Lehmann's bounds on four ¹A′ levels of He₂H³⁺ (triangle with sides R and 3R/2 at 60°, R = 1.25 bohr)

Two electrons move in the continuum around fixed nuclei: H is a distance R from He(1) and He(2) is 3R/2 from it, at an angle of 60°, where R = 1.25. In atomic units Ĥ = h₁ + h₂ + 1/r₁₂, with h = −∇²/2 − 1/r_H − 2/r_He(1) − 2/r_He(2). Energies omit the nuclear repulsion, 2/1.25 + 2/1.654 + 4/1.875 ≈ 4.943. The point group is Cs, with H at (0.90, 0, 0), He(1) at (0.03, −0.90, 0) and He(2) at (−0.49, 0.90, 0). In the sector ¹A′ (totally symmetric), the levels are E₀ ≤ E₁ ≤ …, with each multiplet counted once. Enclose the lowest few together.

Energy bounds are rounded outwards (lower ones and ρ down, upper ones up), and certified gaps are rounded up. Heights above E₀ and their percentages come from the printed bounds.

The states of h below −0.61 are counted by the eigenvalues above 1 of its Birman–Schwinger kernel. Expanding that in 1950 Sturmians, with a bound on the rest, shows that eigenvalue number 30 is at most 0.963, so there are only 29: 19×a′ + 10×a″. Gaussian orbitals |i⟩ approximate those, and 8×a′ + 3×a″ more allow for correlation. Bounds on their residuals prove h ≥ Σ eᵢ|i⟩⟨i| − 0.61(1 − P), where P projects on all 40. These are the main ones used below, with their radius about the centre of charge, their mean inverse distance from each kind of centre (which shows where they sit) and their e:

orbital | √⟨r²⟩ | ⟨1/r_H⟩ | ⟨1/r_He(1)⟩ | ⟨1/r_He(2)⟩ | e
1a′ | 1.07 | 0.91 | 1.48 | 0.98 | −4.098
2a′ | 1.27 | 0.67 | 1.11 | 1.63 | −3.468
3a′ | 1.48 | 1.26 | 0.83 | 0.65 | −2.414
4a′ | 2.0 | 0.60 | 0.72 | 0.68 | −1.697
5a′ | 2.4 | 0.47 | 0.60 | 0.54 | −1.625

Without repulsion a configuration has its bare energy, the sum of its e. A state with an electron outside P is only known to lie above −4.098 − 0.61 = −4.708, a ceiling on every bound from these orbitals. Bazley's projection restores part of the repulsion: by Cauchy–Schwarz, 1/r₁₂ is at least the operator that is (Q r₁₂ Q)⁻¹ on a set Q of configurations and 0 elsewhere, so that replacement lowers every level.

Alone in Q, a configuration is lifted by 1/⟨r₁₂⟩, which is less than its true ⟨1/r₁₂⟩, while the others stay at their bare energies. The lowest few are:

sector | configuration | bare | ⟨r₁₂⟩ | bare + 1/⟨r₁₂⟩ | ⟨1/r₁₂⟩
¹A′ | (1a′)² | −4.098 − 4.098 = −8.196 | 1.345 | −7.45 | 1.00
¹A′ | 1a′ 2a′ | −4.098 − 3.468 = −7.566 | 1.161 | −6.70 | 1.20
¹A′ | (2a′)² | −3.468 − 3.468 = −6.936 | 1.508 | −6.27 | 1.00
¹A′ | 1a′ 3a′ | −4.098 − 2.414 = −6.512 | 1.541 | −5.86 | 0.863
¹A′ | 2a′ 3a′ | −3.468 − 2.414 = −5.882 | 1.841 | −5.34 | 0.703
¹A′ | 1a′ 4a′ | −4.098 − 1.697 = −5.795 | 1.968 | −5.29 | 0.732
¹A′ | 1a′ 5a′ | −4.098 − 1.625 = −5.723 | 2.363 | −5.30 | 0.561

That projection supplies a ρ ≤ Eₙ. Take the lowest n Ritz functions ψ of K correlated Gaussians, with upper bounds λ and residuals r = (Ĥ − λ)ψ. If their matrix of (Ĥ − x)(Ĥ − ρ) has k negative eigenvalues, then at least k levels lie between x and ρ, so Eₙ₋ₖ > x. That is Lehmann's bound. Even with half its kinetic energy, h is certified to stay above −6.3. So with T the electrons' kinetic energy and any s > 0, Ĥ + c ≥ (T + s)/2 for c = 12.6 + s/2. Dividing the product by Ĥ + c gives a weighted bound, in which (ρ + c)μ takes the place of ‖r‖² when x is near λ, for a certified μ ≥ 2⟨r|(T + s)⁻¹|r⟩. For comparison, "one by one" estimates the gap from applying that to single functions from the top down, each taking as its ρ the better of the result for the level above and Bazley's bound on it.

¹A′ has 27·28/2 (a′⊗a′) + 13·14/2 (a″⊗a″) = 469 configurations. With Q made from the lowest orbitals:

orbitals | size of Q | E₀ ≥ | E₁ ≥ | E₂ ≥ | E₃ ≥ | E₄ ≥
1 | 1 | −7.566 | −7.453 | −6.936 | −6.512 | −5.882
2 | 3 | −7.431 | −6.673 | −6.512 | −6.160 | −5.882
3 | 6 | −7.425 | −6.666 | −6.165 | −5.831 | −5.795
4 | 7 | −7.422 | −6.665 | −6.164 | −5.831 | −5.795
6 | 16 | −7.405 | −6.648 | −6.144 | −5.827 | −5.564
9 | 31 | −7.403 | −6.627 | −6.128 | −5.817 | −5.333
13 | 55 | −7.401 | −6.626 | −6.127 | −5.800 | −5.325
29 | 245 | −7.395 | −6.615 | −6.116 | −5.791 | −5.320
34 | 355 | −7.378 | −6.590 | −6.089 | −5.780 | −5.313
40 | 469 | −7.365 | −6.550 | −6.059 | −5.748 | −5.301

Take n = 4, ρ = −5.301, s = 2 and c = 13.6. In brackets is each Ritz value's gap to its weighted lower bound, with both rounded outwards:

K | λ₀ | λ₁ | λ₂ | λ₃ | seconds
8 | −7.142 (4.299) | −6.300 (3.474) | −5.752 (2.310) | −5.411 (2.507) | 0.3
16 | −7.277 (1.429) | −6.418 (1.560) | −5.925 (1.520) | −5.595 (1.533) | 0.5
32 | −7.321 (0.139) | −6.460 (0.501) | −5.975 (0.804) | −5.669 (0.931) | 1.0
64 | −7.332 (0.038) | −6.477 (0.085) | −5.998 (0.131) | −5.698 (0.360) | 2.9
128 | −7.3358 (0.0072) | −6.481 (0.017) | −6.002 (0.029) | −5.705 (0.071) | 8.8
256 | −7.33638 (0.00093) | −6.4825 (0.0023) | −6.0032 (0.0041) | −5.706 (0.013) | 32

At K = 256, the certified gaps compare with the estimates from the matrix's diagonal alone:

level | ‖r‖²/(ρ − λ) | unweighted gap | μ(ρ + c)/(ρ − λ) | weighted gap | one by one
E₀ | 0.491/2.03538 ≈ 0.24 | 0.26 | 0.000227·8.299/2.03538 ≈ 0.00093 | 0.00093 | 0.0019
E₁ | 0.514/1.1815 ≈ 0.44 | 0.48 | 0.000317·8.299/1.1815 ≈ 0.0022 | 0.0023 | 0.0051
E₂ | 0.587/0.7022 ≈ 0.84 | 0.90 | 0.000336·8.299/0.7022 ≈ 0.0040 | 0.0041 | 0.0093
E₃ | 0.476/0.405 ≈ 1.2 | 1.1 | 0.000551·8.299/0.405 ≈ 0.011 | 0.013 | 0.011

level | leading configurations (uncertified) | best enclosure | height above E₀
E₀ | (1a′)² 90% | [−7.33731, −7.33638] | —
E₁ | 1a′ 2a′ 87% | [−6.4848, −6.4825] | [0.85158, 0.85481] (±0.19%)
E₂ | (2a′)² 75%, 1a′ 3a′ 11% | [−6.0073, −6.0032] | [1.32908, 1.33411] (±0.19%)
E₃ | 1a′ 3a′ 80%, (2a′)² 10% | [−5.719, −5.706] | [1.61738, 1.63131] (±0.43%)